Energy bounds for the spin-½ Heisenberg chain with bonds from the substitution A → AB, B → BBAA

An infinite chain has spins Sₙ of length ½ (ħ = 1). A bond of type A adds Sₙ·Sₙ₊₁ to H, and one of type B adds −0.5 Sₙ·Sₙ₊₁. The letters are those of the infinite word that A → AB, B → BBAA generates. Bound the ground-state energy per site, e.

Bounds are rounded outwards (lower ones down, upper ones up). Gaps come from the printed bounds.

The word begins ABBBAABBAABBAAABABBBAABB. The letter counts transform by [[1, 2], [1, 2]], with leading eigenvalue 3, so A and B have frequencies 1/2 and 1/2. Counting longer words in the substituted ones gives theirs likewise. Share each term equally among the windows of three spins that hold it. H is the sum of the windows' operators, so e is at least the mean of their lowest levels.

bonds | frequency | operator | lowest level
AA | 1/4 | 0.5 S₁·S₂ + 0.5 S₂·S₃ | −0.5
AB | 1/4 | 0.5 S₁·S₂ − 0.25 S₂·S₃ | −(1 + 2√7)/16 ≈ −0.3932
BA | 1/4 | −0.25 S₁·S₂ + 0.5 S₂·S₃ | −(1 + 2√7)/16 ≈ −0.3932
BB | 1/4 | −0.25 S₁·S₂ − 0.25 S₂·S₃ | −0.125

So e ≥ −0.3529.

On four spins equal shares give −0.3442. Shares may depend on the word, if they still add up along the chain. These optimized and rounded ones do better:

bonds | frequency | operator | lowest level
AAA | 1/12 | 0.35 S₁·S₂ + 0.3 S₂·S₃ + 0.35 S₃·S₄ | −(5 + √37)/20 ≈ −0.5541
AAB | 1/6 | 0.35 S₁·S₂ + 0.6 S₂·S₃ − 0.25 S₃·S₄ | −0.5326
ABA | 1/12 | 0.05 S₁·S₂ + 0.05 S₃·S₄ | −0.075
ABB | 1/6 | 0.05 S₁·S₂ − 0.2 S₂·S₃ − 0.05 S₃·S₄ | −0.0881
BAA | 1/6 | −0.25 S₁·S₂ + 0.6 S₂·S₃ + 0.35 S₃·S₄ | −0.5326
BAB | 1/12 | −0.25 S₁·S₂ + 0.9 S₂·S₃ − 0.25 S₃·S₄ | −(2 + √151)/20 ≈ −0.7144
BBA | 1/6 | −0.05 S₁·S₂ − 0.2 S₂·S₃ + 0.05 S₃·S₄ | −0.0881
BBB | 1/12 | −0.05 S₁·S₂ − 0.4 S₂·S₃ − 0.05 S₃·S₄ | −0.125

So e ≥ −0.3293.

From above, cut the chain into blocks in symmetrized ground states, so that cut bonds average to zero. For example, open blocks have ground energies −0.750 for A, −0.125 for B, −1.616 for AAA, −1.094 for AAB, −1.521 for ABA, −0.908 for ABB, −0.866 for BAB and −0.375 for BBB. Optimized cuts give e ≤ −0.270 for blocks of up to 2 spins, −0.300 for 4, −0.3060 for 6, −0.3085 for 8, −0.3103 for 10, −0.3111 for 12 and −0.3122 for 14. With up to six, the main blocks are AAABA (33% of the spins), BBAAB (17%) and BBAAA (17%). After 6 substitutions A and B become blocks of 486 and 972 spins that tile the chain with the frequencies of A and B. On them, matrix-product states of bond dimension 16 have energies of at most −152.791 and −305.941, so the mean energy over the mean length gives e ≤ −0.31463.

In the optimized lower bounds below, each window may pass to the next any operator on their common spins, which can beat the shares printed above. A gap is the distance to −0.31463, as a fraction of |e| ≈ 0.31463.

spins | words | equal shares | gap | optimized | gap | time
3 | 4 | −0.3529 | 12% | −0.3529 | 12% | 0.08 s
4 | 8 | −0.3442 | 9.4% | −0.325 | 3.3% | 0.3 s
5 | 12 | −0.336 | 6.8% | −0.3172 | 0.82% | 0.8 s
6 | 16 | −0.333 | 5.8% | −0.3166 | 0.63% | 2 s
7 | 20 | −0.3291 | 4.6% | −0.31533 | 0.22% | 4 s

Hence −0.31533 ≤ e ≤ −0.31463. The lower bound comes from the optimized windows of seven spins in this table, by a separate certificate that is not printed.